Raising a lower bound a few operators at a time: 6 electrons in 5 orbitals of diazirine with its C–N3 bond stretched to 2.00 Å

Diazirine (CH₂N₂, SMILES C1N=N1, with its heavy atoms numbered from the left), with its C–N3 bond stretched from 1.44 to 2.00 Å. Bond lengths in Å: C–N2 1.52; N2–N3 1.19. We keep 6 electrons in 5 localized RHF/6-31G* orbitals, and freeze the other 16. Filled in the mean field: 1 = sp(N3), 2 = σ(C–N2–N3), 3 = π(N2–N3). Empty: 4 = σ*(C–N3), 5 = π*(N2–N3).

Let a_p and b_p remove an up and a down electron from orbital p, and E_pq = a_p†a_q + b_p†b_q. Then H = Σ h_pq E_pq + ½ Σ (pq|rs) (E_pq E_rs − δ_qr E_ps) is defined by these rounded integrals, with h_pq = h_qp and (pq|rs) = (qp|rs) = (rs|pq). Any others are set to zero. That can drop small repulsion integrals, apart from their mean field, which we add to h. With that and the rounding, this H is only a model of the active space. Energies are in millihartree.
h11 = −3296, h22 = −2983, h33 = −2936, h44 = −2292, h55 = −2658, h12 = −22, h14 = 30, h24 = 445, h35 = 297
(11|11) = 769, (11|22) = 454, (11|33) = 470, (11|44) = 442, (11|55) = 517, (22|22) = 521, (22|33) = 472, (22|44) = 457, (22|55) = 479, (33|33) = 550, (33|44) = 397, (33|55) = 556, (44|44) = 485, (44|55) = 411, (55|55) = 591
(12|12) = 42, (13|13) = 42, (14|14) = 53, (15|15) = 66, (23|23) = 20, (24|24) = 124, (25|25) = 16, (34|34) = 9, (35|35) = 173, (45|45) = 12
(11|12) = 6, (11|14) = −3, (11|24) = −170, (11|35) = −168, (22|12) = 6, (22|14) = −14, (22|24) = −32, (22|35) = −9, (33|12) = −5, (33|24) = −63, (33|35) = 5, (44|12) = 8, (44|14) = −14, (44|24) = −15, (44|35) = −45, (55|12) = −3, (55|14) = −2, (55|24) = −73
(12|14) = −46, (12|35) = −7, (13|15) = −51, (13|34) = −2, (13|45) = 2, (14|24) = −5, (14|35) = 3, (15|23) = −4, (15|25) = −2, (15|34) = 3, (15|45) = −2, (23|34) = −6, (23|45) = 11, (24|35) = 85, (25|34) = 9, (25|45) = −7, (34|45) = −7

E₀ is the lowest energy of this finite-basis H for 6 electrons with total spin 0. ⟨H⟩ is linear in the moments γ_pq = ⟨E_pq⟩ and Γ(pq|rs) = ⟨E_pq E_rs⟩ − δ_qr γ_ps, the spin-free one- and two-electron reduced density matrices (RDMs). As H is real, we can take the state to be real, with γ_pq = γ_qp and Γ(pq|rs) = Γ(rs|pq) = Γ(qp|sr). Minimizing ⟨H⟩ over all values of the moments that meet a chosen set of necessary conditions is a semidefinite program, and gives a lower bound (the variational 2-RDM method, or bootstrap).

Our operators are the excitations E_pq, the triplet excitations M_pq = √6 b_p†a_q, the singlet pairs S_pq = b_q a_p + b_p a_q, the triplet pairs T_pq = √6 a_q a_p, the hole pairs S† and T†, and c_p = √2 a_p and c†. The square roots only clear fractions. Averaging a state over all directions of its spin leaves γ and Γ unchanged, so we always do so, for trial states too. Then γ and Γ determine the averages of our operators' products. Normal ordering gives
⟨S_pq†S_rs⟩ = Γ(pr|qs) + Γ(ps|qr)
⟨T_pq†T_rs⟩ = Γ(pr|qs) − Γ(ps|qr)
For holes, add 2δ_pq w_rs + 2δ_rs w_pq − δ_ps w_rq − δ_rq w_ps to each Γ(pq|rs), where w = δ − γ.

The N-representability conditions that we impose are:
- Sum rules, two for the number of electrons and one for the total spin: Σ γ_pp = 6, Σ_r Γ(pq|rr) = 5γ_pq and Σ_r Γ(pr|rq) = −γ_pq.
- Box bounds: 0 ≤ γ_pp ≤ 2, 0 ≤ Γ(pp|qq) ≤ 4, and any other γ is within ±1 and Γ within ±2.
- ⟨A†A⟩ ≥ 0 for each single operator A above.
- The square O†O has ⟨O†O⟩ ≥ 0 for every real combination O of the operators in a chosen basis, so that their moment matrix ⟨A†B⟩ is positive semidefinite. It has a block for each type of operator, and the constant 1 counts as type E. Complete blocks give the P (S, T), Q (S†, T†) and G (E, M) conditions.

This H is small enough to diagonalize, so we do that first. To make a trial state, we take the main kets of the exact lowest state, and optimize and round their amplitudes. This trial state, which we don't normalize, gives an upper bound. In its kets, pq creates the singlet pair a_p†b_q† + a_q†b_p†, and pp creates a_p†b_p†.
ψ = 200|11 22 33⟩ − 38|11 22 55⟩ − 21|11 33 44⟩ − 8|11 24 35⟩ − 8|22 33 55⟩ − 7|22 33 44⟩ + 6|11 44 55⟩ + 4|11 23 45⟩ − 2|11 33 55⟩ + |22 35 44⟩ + |24 33 55⟩
Its energy is U ≈ −11281.492, and its correlation energy, counted from its first ket, is 67. The orbitals hold 1.99, 1.97, 1.92, 0.04 and 0.08 electrons. By the gap we mean U minus the lower bound, and by a gain or loss a rise or fall of the lower bound. We also solve with complete blocks beforehand, and use that bound and E₀ to judge our progress and decide when to stop.

We start with these operators in the basis:
Complete blocks: E, M
The bound is then −11300.37.

At each step we look for single operators or small groups that would rule out the current minimizer, and shortlist them, mainly by cheap estimates that use ψ. We try each candidate by solving again, and keep the one that raises the bound most per operator. Those that we show or work through are picked afterwards: the winner, and a sample that favours large gains and violations. Choices are made before rounding, and ties or very near ties are broken arbitrarily. Gains, losses and computed bounds follow from the rounded gaps, so a very small gain or loss shows as zero. Moments, matrix entries, weights and other diagnostics are each rounded from unrounded values, so they can disagree in the last digits, or show as zero when small. Numbers are computed in floating point unless they are called proved. Proved bounds are rounded outwards, and the windows between them come from the printed numbers, as do percentages. By the minimizer we mean the optimal moments, taken near their analytic centre if they aren't unique.

The dual solution is a certificate: it writes ⟨H⟩ as the bound plus nonnegative terms, such as weighted squares. A term's slack is its value in ψ, so the slacks add up to the gap and show where the bound, or ψ, falls short. In a tight certificate, an operator's square can therefore have a large weight only if the operator nearly annihilates ψ. A certificate's split into squares isn't unique, so squares that we quote in different places can come from different splits. If a square averages to −v at the minimizer, forcing it up to zero should raise the bound by about kv²/2, where k is its stiffness. A new operator often gains more than that, since it allows other squares too. One extra solve gives the stiffness of every square: 1/k = gᵀ(∇²Φ)⁻¹g, where g is the gradient of that average with respect to the independent moments, and Φ = −μ Σ log det is the interior-point solver's barrier, summed over the blocks and scalar inequalities, at the central path's point with μ = gap/200.

Step 1. The gap is 18.88. We try 22 candidates, and show 9.
Terms with most slack, taking at most one from each block: the square of M14 + 0.28 M21 − 0.13 M24 − 0.12 M41 + … with weight 50 has 2.6; the square of E15 − 0.3 E13 − 0.19 E31 + 0.13 E51 + … with weight 130 has 2.6.
(a) The minimizer has γ44 = 0.067 (0.035 in ψ) and γ55 = 0.107 (0.084 in ψ). For A = T24† and B = T35†,
⟨A†A⟩ = 6 − 3γ22 − 3γ44 + Γ(22|44) − Γ(24|42) = 0
⟨A†B⟩ = Γ(23|45) − Γ(25|43) = −0.014, ⟨B†B⟩ = 6 − 3γ33 − 3γ55 + Γ(33|55) − Γ(35|53) = 0
So O = A + B has ⟨O†O⟩ = −0.028, against 0.0028 in ψ.
Adding T24† and T35† would give the enlarged matrix the lowest eigenvalue −0.014, whose eigenvector's square has stiffness 1200, which suggests a gain of 0.12. They gain 0.11.
(b) The minimizer has Γ(11|11) = 1.943 (1.99 in ψ), Γ(14|14) = −0.24 (−0.07 in ψ; coefficient 53 in ⟨H⟩), γ11 = 1.967, γ44 = 0.07 and Γ(44|44) = 0.05. For O = S11† + 0.1 S44†,
⟨O†O⟩ = [4 − 4γ11 + 2Γ(11|11)] + 0.01[4 − 4γ44 + 2Γ(44|44)] + 0.4Γ(14|14) = 0.018 + 0.038 − 0.096 = −0.040, against 0.024 in ψ.
Adding S11† and S44† would give eigenvalue −0.043 and stiffness 1400, so we expect 1.3. They gain 1.13.
(c) The minimizer has Γ(15|15) = −0.24 (−0.08 in ψ; coefficient 66 in ⟨H⟩), Γ(13|13) = −0.018 (0.014 in ψ; coefficient 42 in ⟨H⟩), γ33 = 1.910, γ55 = 0.11, Γ(33|33) = 1.89, Γ(35|35) = −0.39 and Γ(55|55) = 0.09. For O = S11† + 0.9 S33† + 0.3 S55†,
⟨O†O⟩ = [4 − 4γ11 + 2Γ(11|11)] + 0.81[4 − 4γ33 + 2Γ(33|33)] + 0.09[4 − 4γ55 + 2Γ(55|55)] + 3.6Γ(13|13) + 1.2Γ(15|15) + 1.08Γ(35|35) = 0.02 + 0.11 + 0.34 − 0.06 − 0.29 − 0.42 = −0.30, against 0.035 in ψ.
Adding S11†, S33† and S55† would give eigenvalue −0.16 and stiffness 550, so we expect 7.0. They gain 5.70.
Gains from other candidates: S11, S22 and S44 → 0.80; S11, S33, S44 and S55 → 1.67; S11, S33 and S55 → 0.95; S11†, S33†, S44† and S55† → 9.28; S11† and S35† → 0.03; S22† and S44† → 0.13.
We keep S11†, S33†, S44† and S55†. To see why S11† and S44† go together, note that S11†|22 33 44⟩ = S44†|11 22 33⟩. These kets have amplitudes −7 and 200 in ψ, so they cancel in S11† + 0.035 S44†. Its square averages to 0.0066 in ψ, against 0.011 for S11† alone. The new certificate has S44† in the square of S11† + 0.2 S33† + 0.1 S55† + 0.07 S44†, with weight 138, and its cross terms with S44† supply 40 of the coefficient 53 of Γ(14|14) in ⟨H⟩.

Step 2. The gap is 9.60. We try 16 candidates, and show 9.
Terms with most slack: the square of E35 + 0.79 E24 + 0.46 E33 − 1.65 + … with weight 200 has 1.4; the square of M14 + 0.56 M21 − 0.52 M22 − 0.5 M12 + … with weight 21 has 1.2.
(a) The minimizer has Γ(25|25) = −0.18 (−0.02 in ψ; coefficient 16 in ⟨H⟩) and Γ(12|12) = −0.009 (0.008 in ψ; coefficient 42 in ⟨H⟩). For A = S22†, B = S11†, C = S44† and D = S55†,
⟨A†A⟩ = 4 − 4γ22 + 2Γ(22|22) = 0.07
⟨A†B⟩ = 2Γ(12|12) = −0.018, ⟨B†B⟩ = 4 − 4γ11 + 2Γ(11|11) = 0.03
⟨A†C⟩ = 2Γ(24|24) = −0.51, ⟨B†C⟩ = 2Γ(14|14) = −0.29, ⟨C†C⟩ = 4 − 4γ44 + 2Γ(44|44) = 3.86
⟨A†D⟩ = 2Γ(25|25) = −0.36, ⟨B†D⟩ = 2Γ(15|15) = −0.21, ⟨C†D⟩ = 2Γ(45|45) = 0.02, ⟨D†D⟩ = 4 − 4γ55 + 2Γ(55|55) = 3.76
So O = A + 0.9B + 0.2C + 0.1D has ⟨O†O⟩ = −0.16, against 0.028 in ψ.
Adding S22† would give eigenvalue −0.10 and stiffness 300, so we expect 1.5. It gains 3.64.
(b) The minimizer has Γ(13|15) = 0.023 (0.001 in ψ; coefficient −102 in ⟨H⟩), γ11 = 1.983, γ33 = 1.909, γ55 = 0.103, Γ(11|11) = 1.983, Γ(33|55) = 0.033 and Γ(35|53) = −0.003. For O = S35† − 0.8 S11†,
⟨O†O⟩ = [2 − γ33 − γ55 + Γ(33|55) + Γ(35|53)] + 0.64[4 − 4γ11 + 2Γ(11|11)] − 3.2Γ(13|15) = 0.018 + 0.022 − 0.074 = −0.034, against 0.023 in ψ.
Adding S35† would give eigenvalue −0.039 and stiffness 1000, so we expect 0.76. It gains 0.88.
(c) The minimizer has γ44 = 0.050 (0.035 in ψ) and Γ(11|24) = 0.027 (0.000 in ψ; coefficient −340 in ⟨H⟩). For A = T14† and B = T12†,
⟨A†A⟩ = 6 − 3γ11 − 3γ44 + Γ(11|44) − Γ(14|41) = 0
⟨A†B⟩ = −3γ24 + Γ(11|24) − Γ(12|41) = 0.0110, ⟨B†B⟩ = 6 − 3γ11 − 3γ22 + Γ(11|22) − Γ(12|21) = 0.036
So O = A − 0.3B has ⟨O†O⟩ = −0.0034, against 0.0085 in ψ.
Adding T12† and T14† would give eigenvalue −0.0031 and stiffness 9700, so we expect 0.05. They gain 0.10.
Gains from other candidates: S11, S22 and S44 → 0.60; S22, S33 and S55 → 0.23; S12† → 0.03; S14† → 0.04; T12†, T14† and T35† → 0.11; T24† and T35† → 0.01.
We keep S22†, which puts a singlet pair into σ(C–N2–N3). Note that S22†|11 33 44⟩ = S44†|11 22 33⟩. These kets have amplitudes −21 and 200 in ψ, so they cancel in S22† + 0.1 S44†. Its square averages to 0.0010 in ψ, against 0.045 for S22† alone. The new certificate has S22† in the square of S11† + 0.55 S22† + 0.13 S33† + 0.12 S44† + 0.09 S55†, with weight 73, and its cross terms with S22† supply 15 of the coefficient 16 of Γ(25|25) in ⟨H⟩.

Step 3. The gap is 5.96. We try 13 candidates.
Terms with most slack: the square of E35 + 0.38 E55 + 0.36 E33 − 0.9 + … with weight 226 has 1.2; the square of M15 + 0.87 M13 + 0.4 M31 − 0.08 M34 + … with weight 36 has 0.7.
The off-diagonal moments that lower the minimizer's energy most, relative to ψ, are Γ(11|24) = 0.017 (0.000 in ψ; coefficient −340 in ⟨H⟩), Γ(24|35) = −0.220 (−0.194 in ψ; coefficient 170 in ⟨H⟩), Γ(35|35) = −0.383 (−0.364 in ψ; coefficient 173 in ⟨H⟩) and Γ(24|24) = −0.228 (−0.208 in ψ; coefficient 124 in ⟨H⟩).
As a check, we then solve for each operator not yet in block S†, with these gains: S12† → 0.04; S13† → 0.00; S14† → 0.00; S15† → 0.00; S23† → 0.00; S24† → 0.12; S25† → 0.00; S34† → 0.00; S35† → 0.58; S45† → 0.00.
The best of these is also the best of our candidates. We keep S35†, which puts a singlet pair into π(N2–N3) and π*(N2–N3). Since S35† puts an electron into the nearly full π(N2–N3), it nearly annihilates ψ, and its square averages to only 0.019 there. The new certificate has S35† in the square of S11† + 0.28 S33† − 0.27 S35† + 0.11 S55† + …, with weight 52, and its cross terms with S35† supply −55 of the coefficient −102 of Γ(13|15) in ⟨H⟩.

Step 4. The gap is 5.38. We try 12 candidates, and show 7.
Slack in each block or other part of the certificate, leaving out any that rounds to zero: single operators 0.2, E 3.1, M 1.4, S† 0.7.
(a) The minimizer has Γ(12|14) = 0.008 (0.001 in ψ; coefficient −92 in ⟨H⟩) and Γ(23|45) = −0.018 (−0.001 in ψ; coefficient 22 in ⟨H⟩). For A = S11†, B = S24†, C = S35† and D = S33†,
⟨A†A⟩ = 4 − 4γ11 + 2Γ(11|11) = 0.023
⟨A†B⟩ = 2Γ(12|14) = 0.016, ⟨B†B⟩ = 2 − γ22 − γ44 + Γ(22|44) + Γ(24|42) = 0.022
⟨A†C⟩ = 2Γ(13|15) = 0.006, ⟨B†C⟩ = Γ(23|45) + Γ(25|43) = −0.021, ⟨C†C⟩ = 2 − γ33 − γ55 + Γ(33|55) + Γ(35|53) = 0.021
⟨A†D⟩ = 2Γ(13|13) = 0.045, ⟨B†D⟩ = 2Γ(23|43) = −0.008, ⟨C†D⟩ = −2γ35 + 2Γ(33|35) = 0.001, ⟨D†D⟩ = 4 − 4γ33 + 2Γ(33|33) = 0.15
So O = A − B − 0.8C − 0.3D has ⟨O†O⟩ = −0.035, against 0.028 in ψ.
Adding S24† would give eigenvalue −0.015 and stiffness 2200, so we expect 0.25. It gains 0.32.
(b) The minimizer has Γ(24|24) = −0.230 (−0.208 in ψ; coefficient 124 in ⟨H⟩), Γ(14|14) = −0.089 (−0.066 in ψ; coefficient 53 in ⟨H⟩), Γ(11|11) = 1.99, Γ(12|12) = 0.01, Γ(22|22) = 1.95 and Γ(44|44) = 0.0247. For O = S44 + 0.1 S22 + 0.04 S11,
⟨O†O⟩ = 2Γ(44|44) + 0.02Γ(22|22) + 0.0032Γ(11|11) + 0.4Γ(24|24) + 0.16Γ(14|14) + 0.016Γ(12|12) = 0.0494 + 0.0390 + 0.0064 − 0.0920 − 0.0142 + 0.0002 = −0.0112, against 0.0014 in ψ.
Adding S11, S22 and S44 would give eigenvalue −0.012 and stiffness 3900, so we expect 0.28. They gain 0.27.
Gains from other candidates: S22 and S44 → 0.06; S22, S44 and S55 → 0.08; S12† → 0.11; T12† and T35† → 0.01; T24† and T35† → 0.14.
We keep S24†, which puts a singlet pair into σ(C–N2–N3) and σ*(C–N3). Since S24† puts an electron into the nearly full σ(C–N2–N3), it nearly annihilates ψ, and its square averages to only 0.019 there. The new certificate has S24† in the square of S11† − 0.23 S35† − 0.19 S24† + 0.05 S44† + …, with weight 80, and its cross terms with S24† supply −60 of the coefficient −92 of Γ(12|14) in ⟨H⟩.

Step 5. The gap is 5.06. We try 12 candidates, and show 6.
add | lowest eigenvector of the enlarged matrix | eigenvalue −v | eigenvector's square in ψ | k | kv²/2 | gain
S11, S22, S44 | S44 + 0.1 S22 + 0.05 S11 | −0.014 | 0.0022 | 3700 | 0.36 | 0.30
S12† | 0.7 S12† − 0.6 S33† − 0.3 S11† − 0.3 S22† + … | −0.013 | 0.0074 | 530 | 0.04 | 0.12
S14† | 0.6 S14† − 0.5 S35† − 0.5 S33† − 0.4 S24† + … | −0.0018 | 0.0085 | 6600 | 0.01 | 0.02
T12†, T24†, T35† | 0.7 T35† + 0.7 T24† + 0.2 T12† | −0.011 | 0.0013 | 2000 | 0.12 | 0.15
T12†, T35† | 0.9 T35† + 0.4 T12† | −0.0017 | 0.0020 | 2000 | <0.01 | 0.01
T24†, T35† | 0.7 T24† + 0.7 T35† | −0.010 | 0.0014 | 2300 | 0.12 | 0.12
We keep S12†, which puts a singlet pair into sp(N3) and σ(C–N2–N3).

Step 6. The gap is 4.94. We try 13 candidates, and show 7.
(a) The minimizer has Γ(22|33) = 3.768 (3.787 in ψ). For A = S23†, B = S25† and C = S45†,
⟨A†A⟩ = 2 − γ22 − γ33 + Γ(22|33) + Γ(23|32) = 0.008
⟨A†B⟩ = −γ35 + Γ(22|35) + Γ(23|52) = −0.004, ⟨B†B⟩ = 2 − γ22 − γ55 + Γ(22|55) + Γ(25|52) = 0.02
⟨A†C⟩ = Γ(24|35) + Γ(25|34) = −0.173, ⟨B†C⟩ = −γ24 + Γ(24|55) + Γ(25|54) = 0.00, ⟨C†C⟩ = 2 − γ44 − γ55 + Γ(44|55) + Γ(45|54) = 1.90
So O = A + 0.2B + 0.1C has ⟨O†O⟩ = −0.0084, against 0.0025 in ψ.
Adding S23†, S25† and S45† would give eigenvalue −0.0083 and stiffness 2900, so we expect 0.10. They gain 0.07, though none of them helps alone.
(b) The minimizer has γ44 = 0.044 (0.035 in ψ) and Γ(23|45) = −0.013 (−0.001 in ψ; coefficient 22 in ⟨H⟩). For A = T24† and B = T35†,
⟨A†A⟩ = 6 − 3γ22 − 3γ44 + Γ(22|44) − Γ(24|42) = 0
⟨A†B⟩ = Γ(23|45) − Γ(25|43) = −0.010, ⟨B†B⟩ = 6 − 3γ33 − 3γ55 + Γ(33|55) − Γ(35|53) = 0
So O = A + B has ⟨O†O⟩ = −0.020, against 0.0028 in ψ.
Adding T24† and T35† would give eigenvalue −0.010 and stiffness 2300, so we expect 0.12. They gain 0.12.
(c) The minimizer has Γ(24|24) = −0.228 (−0.208 in ψ; coefficient 124 in ⟨H⟩), Γ(14|14) = −0.094 (−0.066 in ψ; coefficient 53 in ⟨H⟩), Γ(11|11) = 1.99, Γ(12|12) = 0.02, Γ(22|22) = 1.95 and Γ(44|44) = 0.0238. For O = S44 + 0.1 S22 + 0.05 S11,
⟨O†O⟩ = 2Γ(44|44) + 0.02Γ(22|22) + 0.005Γ(11|11) + 0.4Γ(24|24) + 0.2Γ(14|14) + 0.02Γ(12|12) = 0.0476 + 0.0390 + 0.0100 − 0.0912 − 0.0188 + 0.0004 = −0.0130, against 0.0024 in ψ.
Adding S11, S22 and S44 would give eigenvalue −0.014 and stiffness 3800, so we expect 0.37. They gain 0.31.
Gains from other candidates: S22 and S44 → 0.07; S14† → 0.01; S23† and S45† → 0.05; T12†, T24† and T35† → 0.15.
We keep S11, S22 and S44.

Step 7. The gap is 4.63. We try 19 candidates, and show 10.
(a) The minimizer has γ44 = 0.045 (0.035 in ψ) and Γ(23|45) = −0.015 (−0.001 in ψ; coefficient 22 in ⟨H⟩). For A = T24† and B = T35†,
⟨A†A⟩ = 6 − 3γ22 − 3γ44 + Γ(22|44) − Γ(24|42) = 0
⟨A†B⟩ = Γ(23|45) − Γ(25|43) = −0.014, ⟨B†B⟩ = 6 − 3γ33 − 3γ55 + Γ(33|55) − Γ(35|53) = 0
So O = A + B has ⟨O†O⟩ = −0.028, against 0.0028 in ψ.
Adding T24† and T35† would give eigenvalue −0.014 and stiffness 2300, so we expect 0.23. They gain 0.18.
(b) The minimizer has Γ(25|25) = −0.077 (−0.02 in ψ; coefficient 16 in ⟨H⟩), Γ(35|35) = −0.373 (−0.364 in ψ; coefficient 173 in ⟨H⟩), Γ(15|15) = −0.103 (−0.075 in ψ; coefficient 66 in ⟨H⟩), Γ(11|11) = 1.99, Γ(12|12) = 0.01, Γ(13|13) = 0.02, Γ(22|22) = 1.95, Γ(23|23) = 0.02, Γ(33|33) = 1.91 and Γ(55|55) = 0.0742. For O = S55 + 0.2 S33 + 0.05 S11 + 0.04 S22,
⟨O†O⟩ = 2Γ(55|55) + 0.08Γ(33|33) + 0.005Γ(11|11) + 0.0032Γ(22|22) + 0.8Γ(35|35) + 0.2Γ(15|15) + 0.16Γ(25|25) + 0.04Γ(13|13) + 0.032Γ(23|23) + 0.008Γ(12|12) = 0.3174 (diagonal) − 0.3298 (cross terms) = −0.0124, against 0.0066 in ψ.
Adding S33 and S55 would give eigenvalue −0.022 and stiffness 170, so we expect 0.04. They gain 0.20, and separately they gain 0.05 and 0.00.
Gains from other candidates: S24 → 0.09; S33 and S35 → 0.08; S35 → 0.03; S23†, S25† and S45† → 0.04; T12† and T14† → 0.00; T12† and T24† → 0.01; T12†, T24† and T35† → 0.20; T12† and T35† → 0.01.
We keep S33 and S55. Note that S55|11 22 55⟩ = S33|11 22 33⟩. These kets have amplitudes −38 and 200 in ψ, so they cancel in S55 + 0.19 S33. Its square averages to 0.0074 in ψ, against 0.15 for S55 alone. The new certificate has S33 in the square of S55 + 0.2 S33 + 0.17 S44 + 0.06 S11 + …, with weight 20, and its cross terms with S33 supply 2.6 of the coefficient 9 of Γ(34|34) in ⟨H⟩.

With 13 operators added, the bound is −11285.92 and the gap is 4.43. We stop here, because little is left to gain in this way.

To judge what completing one block would gain, we can add up kv²/2 over the negative eigenvectors that it would have at the last minimizer:
block | lowest eigenvalue | Σ kv²/2 | gain
S | −0.0036 | 0.05 | 0.11
S† | −0.0038 | 0.04 | 0.07
T | 0.0011 | 0 | 0.00
T† | −0.015 | 0.33 | 0.42
Completing every block, which gives all of P, Q and G, would leave a gap of 3.80. Adding the T1 and T2 conditions as well, ⟨O†O + OO†⟩ ≥ 0 for every cubic O, would leave 0.649.

Call an orbital full if it holds over 1.5 electrons in ψ, empty if under 0.5, and otherwise half-full. This is what the bound loses when a whole class of operators is taken out of the basis, leaving aside the constant and any linear operators:
block | takes electrons from | puts them into | operators | loss
E | full | full | 9 | 13.60
E | empty | full | 6 | 174.4
E | full | empty | 6 | 136.8
E | empty | empty | 4 | 3.04
M | full | full | 9 | 1.40
M | empty | full | 6 | 5.83
M | full | empty | 6 | 5.19
M | empty | empty | 4 | 0.11
S | full, full | – | 3 | 0.51
S | empty, empty | – | 2 | 0.51
S† | – | full, full | 4 | 10.08
S† | – | empty, full | 2 | 1.10
S† | – | empty, empty | 2 | 8.87

The sum-of-squares certificate for the conditions that we chose, rounded to rational numbers and verified in exact arithmetic, proves E₀ ≥ −11285.93. These are some of its main squares:
weight | operator | slack
261 | E35 + 0.32 E24 + 0.31 E33 − 1.22 + … | 1.15
226 | E24 + 0.25 E44 + 0.2 E22 − 0.65 + … | 0.45
177 | S11† + 0.15 S22† − 0.12 S12† − 0.12 S35† + … | 0.39
114 | M55 + 0.98 M22 + 0.98 M33 + 0.97 M44 + … | 0.08
29 | M24 − 0.32 M44 + 0.18 M12 − 0.11 M42 + … | 0.14
20 | S55 + 0.2 S33 + 0.05 S11 + 0.03 S22 | 0.09
The sum E22 + E44 counts the electrons in σ(C–N2–N3) and σ*(C–N3) together, and that number fluctuates much less than its parts: its variance is 0.0052 in ψ, against 0.059 for E44 alone.

With the trial state, we have proved −11285.93 ≤ E₀ ≤ −11281.49, a window of 4.44, or 6.6% of ψ's correlation energy. Our earlier diagonalization gave E₀ ≈ −11281.91, so the lower bound is off by 4.02 and the upper by 0.42.